The spatial extent of B₂H₄ from density matrices under an energy cap

B₂H₄ has the twofold axis z along its middle bond, and its two ends twisted by τ from the planar (yz) form. It has B–H = 1.21 Å, B–B = 1.64 Å, ∠HBB = 122° and τ = 90°. Ĥ is the Coulomb Hamiltonian of 8 electrons (6 more are frozen) in 8 orbitals: 2b₁² 1b₂² 1b₃² 3a² of Hartree–Fock (RHF) in cc-pVDZ, and the lowest 4 of the 7 virtual combinations closest to the STO-3G space. Its rounded integrals define a finite-basis problem, not the continuum one. Energies are in mEh, with totals counted from E(RHF) = −51.636 Eh. The Fock levels are 2b₁ −627 (52% on H), 1b₂ −489, 1b₃ −489, 3a −437 (78% on B), 2b₂ 200, 2b₃ 200, 3b₁ 616 (61% on B) and 4a 667 (54% on B). Percentages are uncertified weights of orbitals on sets of like atoms and, below, of vectors in excitations i → a of the RHF determinant (only the largest are listed).

ψ is the lowest of 468 ¹A states (in D₂), and A is the spatial extent, Σr² over the 8 active electrons, about the centre of nuclear charge (in a₀²). Operators are projected on these states. Enclose ⟨A⟩ in ψ by semidefinite programs over the 316 elements of the one- and two-electron density matrices, given the electron number N, the spin S and an upper bound U on the energy. Bounds are rounded outwards. Widths are taken from the printed bounds; other table entries, intermediate steps and diagnostics use unrounded values.

The one-electron matrix of A has the rounded eigenvalues 5.68 (×2), 6.24, 6.59, 11.25 (×2), 12.38, 14.13. Filling the unrounded ones from either end with 4 pairs gives A₋ = 48.3 ≤ A ≤ A₊ = 98.1. Shell by shell, RHF gives 2×11.084 (2b₁) + 2×10.661 (1b₂) + 2×10.661 (1b₃) + 2×7.666 (3a) ≈ 80.14. Every state has ⟨O†O⟩ ≥ 0 for O ~ aa (D), a†a† (Q) and a†a (G), and ⟨O†O + OO†⟩ ≥ 0 for aaa (T1) and a†aa (T2). For O ~ a†a that keep its spin and spatial symmetry, the eigenstate ψ also obeys 4 Brillouin equations ⟨[Ĥ, O]⟩ = 0 (B) and, being the lowest, stability, ⟨[O†, [Ĥ, O]]⟩ ≥ 0 (St). So ⟨A⟩ lies between the extremes of A over all density matrices that pass these tests and have ⟨Ĥ⟩ ≤ U; no gap is needed. With U = −16.15, from full CI, verified dual solutions give these intervals, whose widths are in units of 0.174, the distance from RHF's 80.143 to the uncertified true 79.969:
conditions | largest block | seconds | energy ≥ | ⟨A⟩ | width
D and occupations ≤ 2 | 12 | 0.32 | −2021 | [54.6, 98.0] | 250
DQ | 12 | 0.39 | −295 | [67.6, 83.1] | 89
DQG | 16 | 0.88 | −23.7 | [78.3, 81.3] | 17
DQG + B | 16 | 0.81 | −23.7 | [79.39, 80.16] | 4.4
DQG + T1 + T2 | 128 | 27 | −16.30 | [79.77, 80.16] | 2.2
DQG + T1 + T2 + B | 128 | 26 | −16.30 | [79.925, 80.001] | 0.44

B removes 74% of the DQG width. It cannot raise the energy bound, since the relaxed set is closed under orbital rotations. T1 and T2 take the distance from that bound to U from 7.55 to 0.15, for which a square-root law predicts a width of 3×√(0.15/7.55) ≈ 0.42; it is 0.39. Keeping occupations between 0 and 2, DQG + B gives [79.1, 80.2] without D, [79.27, 80.19] without Q and [69.8, 80.7] without G.

On states of this N and S, with the squares O†O sorted by O's spin, the DQG certificates read, with rounded multipliers, A − 78.3 ⪰ 0.0980(U − Ĥ) + squares, whose mean in ψ includes 44% from singlet G, 26% from triplet G and 18% from singlet D; and 81.3 − A ⪰ 0.0904(U − Ĥ) + squares, whose mean in ψ includes 49% from singlet G, 25% from triplet G and 12% from singlet Q. DQG's extreme one-electron density matrices (uncertified) differ most in:
element | of A | at the minimum | in ψ | at the maximum
1b₂–2b₂ | 1.71 | −0.111 | −0.015 | 0.046
1b₃–2b₃ | 1.71 | −0.111 | −0.015 | 0.046
2b₁–3b₁ | 3.7 | −0.083 | −0.009 | 0.061
3a–4a | 2.59 | −0.041 | 0.005 | 0.071
The minimum has |⟨[Ĥ, O]⟩| = 150 for the rotation of 2b₁ into 3b₁, and a violated doublet T2 condition, led by a†(2b₂) a(2b₃) a(3a). The maximum has |⟨[Ĥ, O]⟩| = 160 for the rotation of 2b₁ into 3b₁, and a violated doublet T2 condition, led by a†(2b₁) a(2b₁) a(4a).

Looser caps give these intervals, beside the extremes over genuine states under the same cap:
cap U | all ¹A states (uncertified) | DQG | DQG + B | DQG + B + St
none | – | [48.3, 98.1] | [58.8, 87.4] | [64.4, 84.8]
0 (RHF) | [77.9, 82.0] | [77.2, 82.3] | [78.9, 80.4] | [78.9, 80.4]
−15.9 (CISD) | [79.71, 80.23] | [78.3, 81.3] | [79.38, 80.16] | [79.38, 80.16]
−16.15 (full CI) | [79.927, 80.012] | [78.3, 81.3] | [79.39, 80.16] | [79.39, 80.16]

Under the RHF cap, DQG + B gives a narrower interval than perfect knowledge of which density matrices belong to states would. With no cap, B and St leave 41% of DQG's interval, and B alone 57%. The RHF value, 80.1435, is first excluded by DQG + T1 + T2 + B, and that proves that correlation in this space lowers ⟨A⟩ by 0.142 to 0.219 a₀².